Quantum bond vibrations in a C₁₆H₁₂⁺ skeleton with one five-membered ring, one seven-membered ring and one eight-membered ring

In a Su–Schrieffer–Heeger model without Coulomb terms, 15 π electrons in all, each of spin ½, move on 16 carbon atoms, bonded along 1–2–3–4–5–1, 3–11–10–9–8–7–6–4, 9–16–15–14–13–12–10. The one-electron matrix h has −t on each of the 18 bonds, and each t is the coordinate of its own untruncated oscillator, with the potential (t − 1)²/κ and the quantum ω. In units of an unstrained bond's hopping, κ = 0.8 and ω = 0.1. Enclose the ground energy E, counted from the free oscillators' zero-point energy.

Bounds are rounded outwards (lower ones down, upper ones up), and both terms of a bond's energy are rounded so as to lower it. The tables' gaps come from the printed numbers.

At t = 1, det(x + h) = x²(x¹⁴ − 18x¹² + 129x¹⁰ − 2x⁹ − 472x⁸ + 20x⁷ + 937x⁶ − 66x⁵ − 983x⁴ + 82x³ + 486x² − 28x − 87). The occupied Hückel levels are −2.373, −2.102, −1.642, −1.494, −1.255, −0.947, −0.688, 0, the last singly, which give −21.002. A Lewis structure that doubles 1–5, 2–3, 4–6, 7–8, 9–16, 10–11, 12–13, at t = 1.8, gives E ≤ −7·2.8 = −19.6.

At any geometry the electrons' energy is at least −tr|X| − μ, with X = h − μ, and tr|X| ≤ tr(A + XA⁻¹X)/2 for every matrix A > 0. That is quadratic in the t's, so H lies above a set of softened harmonic oscillators. For μ = 0 and a diagonal A, each atom adds −A/2. A bond gains −ct², with c the mean of 1/A on its two atoms, and its ground energy is −c/(1 − κc) + (ω/2)(√(1 − κc) − 1).
A = 2.3, as in McClelland's bound, gives E ≥ −16·1.15 − 18(0.6667 + 0.0097) = −30.5752. Better, take A = 2.2 on the twelve atoms with two bonds and 2.6 on the four atoms with three bonds:
eight bonds of type 2–2: c = 5/11, 1 − κc = 7/11, energy −0.7143 − 0.0102
eight bonds of type 2–3: c = 60/143, 1 − κc = 95/143, energy −0.6316 − 0.0093
two bonds of type 3–3: c = 5/13, 1 − κc = 9/13, energy −0.5556 − 0.0084
So E ≥ −(12·2.2 + 4·2.6)/2 − 8·0.7245 − 8·0.6409 − 2·0.564 = −30.4512.

From above, relaxing the bonds to t = 1 + κp, with p the bond order, moves the levels to −3.42, −3.05, −2.47, −2.21, −1.89, −1.42, −1.09, −0.08, at an elastic cost of 5.111. From the unrounded levels, that determinant gives E ≤ −26.065, and mixing in states with one phonon and one electron–hole pair gives E ≤ −26.139 (40 ms). The tables give upper minus lower bound relative to the upper bound's gain over Hückel, here 5.137. The choice A = |X|, with μ at the Fermi level, makes the inequality exact at one geometry, but here μ lies on the half-filled level, so |X| is singular. The first two rows are worked above, and the last bound is a separate certificate with a full matrix A.
A | E ≥ | gap
a number | −30.5752 | 86%
by number of bonds | −30.4512 | 84%
optimized (40 ms) | −26.659 | 10%

The optimized A leaves frequencies of 0.25 to 0.83 times ω. Against the determinant it loses 0.594, 37% of that in the potential's minimum and 63% in zero-point energy, while the phonon admixture gains 0.074. Uncertified:
bonds | relaxed t | mean t in the lower bound
1–2 | 1.61 | 1.53
1–5 | 1.41 | 1.49
2–3 | 1.36 | 1.43
3–4 | 1.24 | 1.26
3–11 | 1.61 | 1.52
4–5 | 1.56 | 1.47
4–6 | 1.42 | 1.48
6–7 | 1.53 | 1.46
7–8 | 1.51 | 1.56
8–9 | 1.45 | 1.39
9–10 | 1.38 | 1.37
9–16 | 1.40 | 1.45
10–11 | 1.32 | 1.40
10–12 | 1.53 | 1.45
12–13 | 1.46 | 1.52
13–14 | 1.57 | 1.50
14–15 | 1.43 | 1.49
15–16 | 1.59 | 1.52

one change | range of relaxed t | E ≥, optimized A | E ≤ | gap
ω = 0.03 | as above | −26.377 | −26.089 | 5.7%
ω = 0.3 | as above | −27.319 | −26.261 | 20%
ω = 0.5 | as above | −27.890 | −26.362 | 29%
ω = 1 | as above | −29.157 | −26.558 | 47%
κ = 0.1 | 1.03 to 1.07 | −21.789 | −21.644 | 23%
κ = 0.2 | 1.07 to 1.14 | −22.502 | −22.286 | 17%
κ = 0.3 | 1.10 to 1.22 | −23.203 | −22.927 | 14%
κ = 1.2 | 1.33 to 1.97 | −29.433 | −28.728 | 9.1%
κ = 1.5 | 1.38 to 2.25 | −31.546 | −30.684 | 8.9%